Replacing the long-range repulsion in a C₁₂H₁₂ hydrocarbon with one hexagon by a short-range lower bound

The molecule is C₁₂H₁₂, with the SMILES C=CC1=CC(=C)C(=C)C(=C)C1=C. Its 12 carbons, numbered in that order, have one π orbital each, and the 12 bonds are 1–2–3–4–5–6, 7–8, 9–10, 11–12, 3–11, 5–7, 7–9 and 9–11. The Hamiltonian is H = −t Σ hᵢⱼ + U Σ nᵢ↑nᵢ↓ + Σ Vᵢⱼ(nᵢ − 1)(nⱼ − 1), where hᵢⱼ = Σσ (c†ᵢσ cⱼσ + h.c.) hops along a bond. Here t = 2.4 eV and U = 11.26 eV. The geometry is idealized as flat, with bonds of 1.4 Å, regular rings, radial bonds from the rings and 120° angles in the chains; 1–2–3–11 is trans. The last sum has each pair of atoms once. At r Å apart, Vᵢⱼ is Ohno's form U/√(1 + (Ur/14.4)²) rounded to 0.01 eV, which at the shortest distances gives 7.59 eV at 1.40 Å, 5.25 eV at 2.425 Å and 4.68 eV at 2.80 Å.

E₀ is the lowest energy of this finite Pariser–Parr–Pople model with 12 π electrons. How much of the repulsion can a short-range model keep, while staying below it as an operator?

Bounds are rounded outwards (lower ones down, upper ones up), and the uniform repulsion W is rounded down. Errors come from the printed numbers.

Up to one-body terms the repulsion is ½Σᵢⱼ Vᵢⱼnᵢnⱼ, with Vᵢᵢ = U. Some of its rows are:
atom 1: 11.26, 7.59, 5.25, 4.68, 3.28, 2.77, 2.77, 2.20, 2.87, 2.31, 3.67, 3.28
atom 2: 7.59, 11.26, 7.59, 5.25, 3.67, 2.87, 3.28, 2.51, 3.67, 2.87, 5.25, 4.68
atom 3: 5.25, 7.59, 11.26, 7.59, 5.25, 3.67, 4.68, 3.28, 5.25, 3.67, 7.59, 5.25
atom 4: 4.68, 5.25, 7.59, 11.26, 7.59, 5.25, 5.25, 3.67, 4.68, 3.28, 5.25, 3.67
atom 5: 3.28, 3.67, 5.25, 7.59, 11.26, 7.59, 7.59, 5.25, 5.25, 3.67, 4.68, 3.28
atom 6: 2.77, 2.87, 3.67, 5.25, 7.59, 11.26, 5.25, 4.68, 3.67, 2.87, 3.28, 2.51

Put xᵢ = nᵢ − 1, so that Σxᵢ = 0; all eigenvalues below are on such neutral vectors. If V − W is positive semidefinite on them, dropping ½x·(V − W)x can only lower the energy. This is Onsager's argument, and it leaves the repulsion W and a one-body potential. The simpler model's ground state, tried in the full H, also gives an upper bound. A uniform on-site W can be as large as V's least eigenvalue, 1.567 eV, whose charge pattern is (0.07, −0.17, 0.39, −0.29, 0.36, −0.10, −0.41, 0.14, 0.43, −0.14, −0.43, 0.14). With W = 1.56 eV, the dropped term's mean in H's numerical ground state is spread over V's eigenvectors as follows.

eigenvalue v | ⟨x²⟩ along it | ½(v − 1.56)⟨x²⟩
1.567 | 0.7035 | 0.002
2.111 | 0.6267 | 0.173
2.331 | 0.6356 | 0.245
3.340 | 0.5708 | 0.508
4.218 | 0.4814 | 0.640
4.559 | 0.4407 | 0.661
6.280 | 0.2130 | 0.503
6.911 | 0.2584 | 0.691
9.025 | 0.1419 | 0.530
14.410 | 0.0761 | 0.489
17.356 | 0.0550 | 0.434

A small semidefinite program then chooses, for each of three ranges, a W that is positive semidefinite on neutral vectors and makes that mean nearly least, and V − W ⪰ 0 is checked exactly after rounding. The longest-ranged W is not shown. The table has each entry where some W isn't 0.

atom or pair | V | W on-site | W up to one bond
1 | 11.26 | 4.73 | 6.40
2 | 11.26 | 0.79 | 4.57
3 | 11.26 | 1.32 | 3.78
4 | 11.26 | 2.70 | 4.30
5 | 11.26 | 0.04 | 3.83
6 | 11.26 | 4.82 | 4.58
7 | 11.26 | 0.93 | 4.33
8 | 11.26 | 3.94 | 5.39
9 | 11.26 | 1.11 | 3.91
10 | 11.26 | 3.38 | 5.18
11 | 11.26 | 0.41 | 3.47
12 | 11.26 | 4.70 | 4.93
1–2 | 7.59 | 0 | 2.09
2–3 | 7.59 | 0 | 1.06
3–4 | 7.59 | 0 | 1.27
3–11 | 7.59 | 0 | 1.09
4–5 | 7.59 | 0 | 1.37
5–6 | 7.59 | 0 | 1.09
5–7 | 7.59 | 0 | 1.28
7–8 | 7.59 | 0 | 1.63
7–9 | 7.59 | 0 | 1.26
9–10 | 7.59 | 0 | 1.32
9–11 | 7.59 | 0 | 1.16
11–12 | 7.59 | 0 | 1.10

Each interacting model's energy is certified by Barta's inequality in Lieb's cone of spin-reflection-positive states, in about 7.7 s. The best determinant found, which breaks spin symmetry with |n↑ − n↓| up to 0.57, gives −23.158 eV, which is 1.896 eV above the last row's upper bound. Errors are measured from that bound, as shares of this correlation energy.

W | largest eigenvalue of V − W | dropped term's mean in H's state | Σ⟨nᵢ↑nᵢ↓⟩ in the simpler model | E₀ ≥ | E₀ ≤ | lower bound's error
none (Hartree) | 17.36 | 8.154 | 3.00 | −35.300 | −22.597 | 540%
uniform on-site | 15.80 | 4.876 | 2.64 | −30.900 | −23.808 | 308%
on-site | 15.15 | 3.502 | 2.37 | −29.137 | −24.326 | 215%
up to one bond | 10.37 | 1.470 | 2.24 | −26.674 | −24.871 | 85%
up to two bonds | 9.46 | 1.058 | 2.20 | −26.213 | −24.929 | 61%
all of V | 0.00 | 0.000 | 2.10 | −25.055 | −25.054 | –

Cutting V off in the fluctuations x, while keeping the one-body potential, isn't safe. Taking U alone or U and the bonds' Vᵢⱼ as W leaves least eigenvalues of −9.69 and −10.85 eV in V − W, and gives energies of about −14.463 and −33.243 eV, the first of which is above E₀.